Spin conditions in density-matrix bounds: germylene (GeH₂), (6e, 6o)

The model geometry, chosen for the triplet, is C2v, with these bond lengths in Å: each Ge–H 1.54. Angle: H1–Ge–H2 120°. H is the Coulomb Hamiltonian of 6 electrons in the 6 natural orbitals of a CASSCF/def2-TZVP solution, averaged equally over ³B₁ and ¹A₁, with 14 inner orbitals (7 a₁, 1 a₂, 3 b₁, 3 b₂) kept full. This finite model is defined by its integrals in double precision, and its lower bounds say nothing about the continuum.

Orbitals (C2v labels; main atomic weights):
1 (a₁): σ(Ge–H); Ge 4s 52%, H 1s 42%
2 (b₂): σ(Ge–H); H 1s 57%, Ge 4p 42%
3 (a₁): on Ge; Ge 4p 62%, Ge 4s 27%
4 (b₁): Ge 4pπ
5 (a₁): σ*(Ge–H); H 1s 45%, Ge 4p 32%
6 (b₂): σ*(Ge–H); Ge 4p 56%, H 1s 41%

The determinant Φ with occupations |221100⟩ and unpaired spins up lies at −2076.4558 hartree. E is H's lowest triplet eigenvalue, in millihartree (mEh) from there, and −E will be called the correlation energy. How much does each way of imposing the spin tighten the lower bound, and can the bounds order the triplet and the singlet of this H?

Energy bounds are rounded outwards (lower ones down, upper ones up). The gaps and percentages that follow come from the printed numbers.

⟨H⟩ is linear in the one- and two-electron density matrices (the moments), so its minimum under conditions that every state obeys is a lower bound, here certified in interval arithmetic. The minimizing moments are called the optimum. With annihilators a, occupations n = a†a and their total N, ⟨B†B⟩ ≥ 0 for any linear combination B of monomials aa (D), a†a† (Q) or a†a (G). For aaa (T1) or a†aa (T2), the three-electron terms cancel in ⟨B†B + BB†⟩ ≥ 0. T2′ is ⟨B†B + CC†⟩ ≥ 0, where C is of type a†aa and B adds single annihilators to it.

Full CI (51 ³B₁ functions) gives a state Ψ with the leading weights |221100⟩ 0.971, |111111⟩ 0.0058, |201120⟩ 0.0050, |202110⟩ 0.0031, |112101⟩ 0.0027, |201102⟩ 0.0027 and occupations 1.982, 1.966, 1.002, 1.000, 0.031, 0.019. Ψ proves E ≤ −32.269 and is numerically exact, so a lower bound's gap to that is its own slack. The lowest singlet (¹A₁, led by |222000⟩ 0.928, |220200⟩ 0.041) is at most −45.185, the lowest quintet (⁵A₂, led by |211110⟩ 0.898, |121101⟩ 0.060) is at most 376.1 and the lowest septet (⁷B₁, led by |111111⟩ 1.00) is at most 922.1.

With only ⟨X(N − 6)⟩ = 0, for X = 1 or a†a, every spin is admitted, so the singlet caps the bound at −45.185. ⟨X(S_z − 1)⟩ = 0 admits every S ≥ 1. ⟨S²⟩ = 2 on spin-averaged moments admits mixtures, such as 2/3 singlet and 1/3 quintet (2/3×0 + 1/3×6 = 2). Those trial states give 2/3×(−45.185) + 1/3×376.1 ≈ 95.2, which is above E, so this mixture does no harm. One can also fix ⟨S²⟩ together with any S_z of the triplet. In the top component, S_z = 1, which is Ψ's and has 4 ↑ and 2 ↓ electrons, ⟨S₋S₊⟩ = 2 − 1×2 = 0, so ⟨XS₊⟩ = 0 as well.

Lower bounds on E, with gaps over the correlation energy:
imposed | moments | DQG | DQG+T1 | DQG+T1+T2′ | seconds | ⟨S²⟩ at DQG
no spin | 135 | −54.4 (69%) | −48.02 (49%) | −45.27 (40%) | 0.06/0.1/0.4 | 0.44
S², averaged | 135 | −43.40 (34%) | −34.247 (6.1%) | −32.544 (0.85%) | 0.06/0.1/0.4 | 2.00
S_z = 1 alone | 314 | −34.58 (7.2%) | −32.414 (0.45%) | −32.274 (0.015%) | 0.2/0.3/1.3 | 2.00
S², S_z = 0 | 314 | −42.08 (30%) | −33.738 (4.6%) | −32.440 (0.53%) | 0.1/0.3/1.2 | 2.00
S², S_z = 1, S₊ | 314 | −34.43 (6.7%) | −32.402 (0.41%) | −32.273 (0.012%) | 0.2/0.3/1.4 | 2.00

The top component closes 81% of the averaged DQG gap. In a true triplet, the projection theorem gives that component's n↑, n↓ = n/2 ± 1/2 ⟨s·S⟩ for an orbital with occupation n and spin s. At the DQG optima (uncertified):
orbital | n↑, n↓ in Ψ | top component | averaged n | averaged ⟨s·S⟩ | implied n↑, n↓
1 | 0.993, 0.989 | 0.992, 0.987 | 1.970 | 0.002 | 0.986, 0.984
2 | 0.984, 0.982 | 0.984, 0.980 | 1.959 | 0.012 | 0.986, 0.974
3 | 0.996, 0.007 | 0.994, 0.009 | 1.026 | 0.978 | 1.002, 0.024
4 | 0.998, 0.002 | 0.998, 0.002 | 0.979 | 0.995 | 0.987, −0.008
5 | 0.017, 0.013 | 0.019, 0.013 | 0.038 | 0.006 | 0.022, 0.016
6 | 0.012, 0.008 | 0.014, 0.008 | 0.029 | 0.007 | 0.018, 0.011
No triplet has n₃↑ = 1.002 or n₄↓ = −0.008.

Even in the top component, the DQG optimum violates T1, for example on orbitals 2 [σ(Ge–H)], 3 [on Ge] and 5, 6 [σ*(Ge–H)]. Take B₁ = a₆↓a₅↓a₂↑ and B₂ = a₆↓a₃↓a₂↑ (braces are anticommutators).
rounded mean of | Ψ | DQG
{B₁†, B₁} = n₂↑n₅↓n₆↓ + (1−n₂↑)(1−n₅↓)(1−n₆↓) = 1 − n₂↑ − n₅↓ − n₆↓ + n₂↑n₅↓ + n₂↑n₆↓ + n₅↓n₆↓ | 0.0051 | 0.0051
{B₂†, B₂} = n₂↑n₃↓n₆↓ + (1−n₂↑)(1−n₃↓)(1−n₆↓) | 0.0070 | 0.0033
{B₁†, B₂} = [n₂↑n₆↓ − (1−n₂↑)(1−n₆↓)]a†₅↓a₃↓ = −(1 − n₂↑ − n₆↓)a†₅↓a₃↓ | −0.0056 | −0.0060
In the last column the cross term's size exceeds the Cauchy–Schwarz limit √(0.0051×0.0033) = 0.0041. For B = B₁ + B₂, ⟨B†B + BB†⟩ = 0.0051 + 0.0033 − 2×0.0060 = −0.0036, against 0.0009 in Ψ. Alone, this 2×2 block gives E ≥ −34.33, closing 4.6% of the gap.

There too, the DQG optimum violates T2, for example on orbitals 1, 2 [σ(Ge–H)] and 5 [σ*(Ge–H)]. Take B₁ = a†₅↑a₂↓a₁↓ and B₂ = a†₂↑a₅↓a₁↓.
rounded mean of | Ψ | DQG
{B₁†, B₁} = n₁↓n₂↓(1−n₅↑) + (1−n₁↓)(1−n₂↓)n₅↑ = n₅↑ + n₁↓n₂↓ − n₁↓n₅↑ − n₂↓n₅↑ | 0.9710 | 0.9763
{B₂†, B₂} = n₁↓(1−n₂↑)n₅↓ + (1−n₁↓)n₂↑(1−n₅↓) | 0.0078 | 0.0040
{B₁†, B₂} = −[n₁↓ + (1−n₁↓)]a†₂↑a†₂↓a₅↓a₅↑ = −a†₂↑a†₂↓a₅↓a₅↑ | 0.0700 | 0.0676
In the last column the cross term's size exceeds the Cauchy–Schwarz limit √(0.9763×0.0040) = 0.0625. For B = B₁ − 12B₂, ⟨B†B + BB†⟩ = 0.9763 + 144×0.0040 − 24×0.0676 = −0.0701, against 0.4142 in Ψ. Alone, this 2×2 block gains next to nothing.

With averaged moments, the DQG optimum violates T1, for example on orbitals 2 [σ(Ge–H)], 4 [Ge 4pπ] and 6 [σ*(Ge–H)]. Take B₁ = a₆↑a₄↑a₂↓ and B₂ = a₆↑a₄↓a₂↑.
rounded mean of | averaged Ψ | DQG
{B₁†, B₁} = n₂↓n₄↑n₆↑ + (1−n₂↓)(1−n₄↑)(1−n₆↑) = 1 − n₂↓ − n₄↑ − n₆↑ + n₂↓n₄↑ + n₂↓n₆↑ + n₄↑n₆↑ | 0.008 | 0.004
{B₂†, B₂} = n₂↑n₄↓n₆↑ + (1−n₂↑)(1−n₄↓)(1−n₆↑) | 0.007 | −0.001
{B₁†, B₂} = [n₆↑ + (1−n₆↑)]a†₂↓a†₄↑a₄↓a₂↑ = a†₂↓a†₄↑a₄↓a₂↑ | 0.000 | 0.007
The last column's −0.001 for B₂ is already impossible, and the cross term makes it worse. For B = B₁ − B₂, ⟨B†B + BB†⟩ = 0.004 − 0.001 − 2×0.007 = −0.011, against 0.015 in the averaged Ψ.

The singlet is bounded with averaged moments and ⟨S²⟩ = 0. With the top component's bounds and the two trial energies, that encloses its height above the triplet.
conditions | singlet ≥ | at least | at most
DQG | −51.38 | −51.38 − (−32.269) = −19.111 | −45.185 − (−34.43) = −10.755
DQG+T1 | −46.707 | −46.707 − (−32.269) = −14.438 | −45.185 − (−32.402) = −12.783
DQG+T1+T2′ | −45.225 | −45.225 − (−32.269) = −12.956 | −45.185 − (−32.273) = −12.912
DQG proves that the singlet is the lower of the two in these orbitals, and the last rung pins the splitting to a width of 0.044, or 0.34% of the trial energies' difference.